Entropy of multiple bonds with restricted valence on the square lattice

Each edge of the infinite square lattice has a bond order from 0 to 2, and the four orders at a vertex must sum to 2, 3, 4, 5 or 6. All such assignments have weight 1. Bound κ = lim Z^(1/N), where Z sums these weights on a rectangle of N vertices, with the outgoing edges free. The entropy per vertex is ln κ.

Bounds are rounded outwards (lower ones down, upper ones up), and the gaps between them come from the printed numbers.

Let λₙ and μₙ be the growth factors of Z per row on an open strip and on a cylinder, with rows of n vertices. Building Z column by column instead uses a matrix S that is symmetric, because the weights are mirror symmetric. Rayleigh's principle for S, with half of a strip as trial vector, gives κ^(n−m) ≥ λₙ/λₘ for even m < n, and tr Sⁿ gives κⁿ ≤ μₙ for even n (Calkin–Wilf).

Each growth factor is the top eigenvalue of a transfer matrix T, in which a row stands for the n edges that lead to the next. Rows equivalent under spatial symmetry or exchanging 0 with 2 form one class. Entry (i, j) sums the weights of all rows of class j that can follow one of class i. Rows that are forbidden, or that nothing can follow, are left out.

With no vertices a row is one free edge, so λ₀ = 3.
Strip of 1, on 0, 1: T = [15 8; 16 9], so λ₁ = 12 + √137 ≈ 23.705.
Strip of 2, on 00, 01, 02, 11: T = [41 82 36 22; 41 88 39 24; 36 78 37 21; 44 96 42 27] maps (19, 20, 18, 22) to (3551, 3769, 3372, 4106), so 4106/22 ≤ λ₂ ≤ 3769/20. Numerically, λ₂ ≈ 187.66.
Cylinder of 2, joined both ways round, on 00, 01, 02, 11: T = [15 28 12 8; 14 30 13 8; 12 26 12 7; 16 32 14 9] maps (31, 32, 28, 35) to (1977, 2038, 1785, 2227), so 2227/35 ≤ μ₂ ≤ 1977/31. Numerically, μ₂ ≈ 63.709.
Strip of 3, on 000, 001, 002, 010, 011, 012, 020, 021, 101, 111: T = [112 222 192 107 224 102 90 198 112 60; 111 235 207 109 241 111 93 215 123 66; 96 207 196 96 216 105 84 194 107 58; 107 218 192 117 240 108 99 210 115 64; 112 241 216 120 263 120 102 230 129 72; 102 222 210 108 240 117 90 210 116 64; 90 186 168 99 204 90 96 192 101 55; 99 215 194 105 230 105 96 212 117 63; 112 246 214 115 258 116 101 234 135 72; 120 264 232 128 288 128 110 252 144 81] maps (45, 48, 43, 47, 51, 47, 41, 46, 51, 56) to (67069, 71479, 64220, 69518, 75962, 69941, 60488, 67900, 75887, 82750), so 60488/41 ≤ λ₃ ≤ 64220/43. Numerically, λ₃ ≈ 1485.7.
Cylinder of 3, on 000, 001, 002, 011, 012, 111: T = [38 111 96 114 102 20; 37 115 99 121 108 22; 32 99 90 105 96 19; 38 121 105 131 116 24; 34 108 96 116 105 21; 40 132 114 144 126 27] maps (46, 48, 42, 51, 46, 56) to (22734, 23751, 20839, 25327, 22702, 27616), so 27616/56 ≤ μ₃ ≤ 25327/51. Numerically, μ₃ ≈ 495.12.

Each eigenvalue lies between a Rayleigh quotient and the largest ratio (Tv)ᵢ/vᵢ of a positive vector (Collatz–Wielandt), and what follows uses those enclosures unrounded, or the exact values. The table takes the best m, and gives the least gap so far in ln κ over the entropy, Δ ≈ 2.07 per vertex.
n | m | κ ≥ | κ ≤ | gap/Δ | time
1 | 0 | 7.9015 | – | – | <0.01 s
2 | 0 | 7.9091 | 7.9819 | 0.44% | <0.01 s
3 | 2 | 7.9168 | – | 0.40% | <0.01 s
4 | 2 | 7.91688 | 7.91749 | 0.0037% | <0.01 s
5 | 4 | 7.91689 | – | 0.0037% | <0.01 s
6 | 4 | 7.9168901 | 7.9168983 | 5.0×10⁻⁵% | 0.03 s
7 | 6 | 7.9168901 | – | 5.0×10⁻⁵% | 0.02 s
8 | 6 | 7.9168901777 | 7.9168903106 | 8.1×10⁻⁷% | 0.2 s
9 | 8 | 7.91689017 | – | 8.1×10⁻⁷% | 0.2 s
10 | 8 | 7.9168901777 | 7.9168901802 | 1.5×10⁻⁸% | 2 s

Parity matters here: μ₃^(1/3) = 7.9111 is below κ.

Altogether 2.06899847438 ≤ ln κ ≤ 2.06899847471. With activities exp(∓0.00005/2) for state 1, μ₁₀ gives κ ≤ 7.9167427623 and κ ≤ 7.9170376034. By convexity, with κ ≥ 7.9168901777, its share ρ of the edges obeys 0.372410 ≤ ρ ≤ 0.372430.